Levels of a rounded cone in two dimensions, bounded by its classical partition function

In the continuum in two dimensions, H = −∇² + V(r) (ħ = 1, mass ½), with V(r) = 25√(1 + r²). Bound the lowest level E for |m| = 0, 1, 2, 4, 5, 8 and 10, from integrals of the Boltzmann factor e^(−tV). Errors, in brackets, are relative to the kinetic energy.

Bounds are rounded outwards (lower ones down, upper ones up). Errors come from the printed numbers, unless stated otherwise.

Dividing out r^|m| makes each of these levels a ground state in D = 2 + 2|m| dimensions. There the classical partition function is Z = cJ/t^(D/2), with J = ∫r^(D−1) e^(−tV) dr and c = 2^(1−D)/Γ(D/2). Golden–Thompson gives e^(−tE) ≤ Z for every t (Symanzik's bound). One can instead bound the kinetic energy by the density's entropy (log-Sobolev), and then use Gibbs' variational principle. That raises the bound to E ≥ (D ln(e/2) − ln Z)/t, which is exact for an oscillator. For comparison, Hardy's inequality gives E ≥ min[V + 0.25(D − 2)²/r²]. From above, ψ = e^(−tV/2) has the energy ⟨V⟩ + 0.25t²⟨V′²⟩, where V′ = 25r/√(1 + r²). Integrals are enclosed in interval arithmetic, and errors are measured from the middle of a validated node count's interval.

For m = 0, D = 2, c = 1/2 and 31.6641 < E < 31.6642, with a kinetic energy near 3.16.
- Symanzik, at t = 0.42: J ≈ 2.872×10⁻⁶ and ln Z ≈ −12.586, so E ≥ 29.96 (54%).
- Log-Sobolev, at t = 0.32: J ≈ 0.000047174, so tE is at least about 0.6137 + 9.5154, and E ≥ 31.653 (0.35%). Numerically, Gibbs' step causes 76% of the unrounded error.
- The trial state, at t = 0.32: ⟨V⟩ ≈ 28.4722 and ⟨V′²⟩ ≈ 125.979, so E ≤ 31.698 (1.1%).

The log-Sobolev bound in the other sectors:
|m| | c | t | J | ln Z | lower
1 | 1/8 | 0.33 | 0.0000108070 | −11.29743 | 37.954 (0.43%)
2 | 1/64 | 0.35 | 3.6030×10⁻⁶ | −13.5432 | 43.955 (0.46%)
4 | 1/12288 | 0.38 | 1.6198×10⁻⁶ | −17.9117 | 55.211 (0.50%)
5 | 1/245760 | 0.39 | 1.9218×10⁻⁶ | −19.9247 | 60.530 (0.48%)
8 | 1/5284823040 | 0.42 | 9.1067×10⁻⁶ | −26.1871 | 75.501 (0.46%)
10 | 1/7610145177600 | 0.45 | 0.00002644 | −31.418 | 84.81 (0.47%)

The other two lower bounds, the trial state's upper bound, and the true level with its uncertified kinetic energy:
|m| | Hardy | Symanzik | trial state | E between | ⟨T⟩
1 | 31.83 (102%) | 34.72 (54%) | 38.059 (1.3%) | 37.9796 and 37.9797 | 6.03
2 | 38.26 (66%) | 39.30 (54%) | 44.13 (1.6%) | 43.9948 and 43.9949 | 8.65
4 | 50.1 (39%) | 47.9 (55%) | 55.49 (1.6%) | 55.2773 and 55.2774 | 13.3
5 | 55.7 (32%) | 52.1 (55%) | 60.85 (1.6%) | 60.6051 and 60.6052 | 15.5
8 | 71.2 (21%) | 63.8 (55%) | 75.92 (1.5%) | 75.5984 and 75.5985 | 21.3
10 | 80.8 (17%) | 71.2 (55%) | 85.28 (1.4%) | 84.925 and 84.926 | 24.8

Hardy beats Symanzik for |m| = 4, 5, 8 and 10, but never beats log-Sobolev here.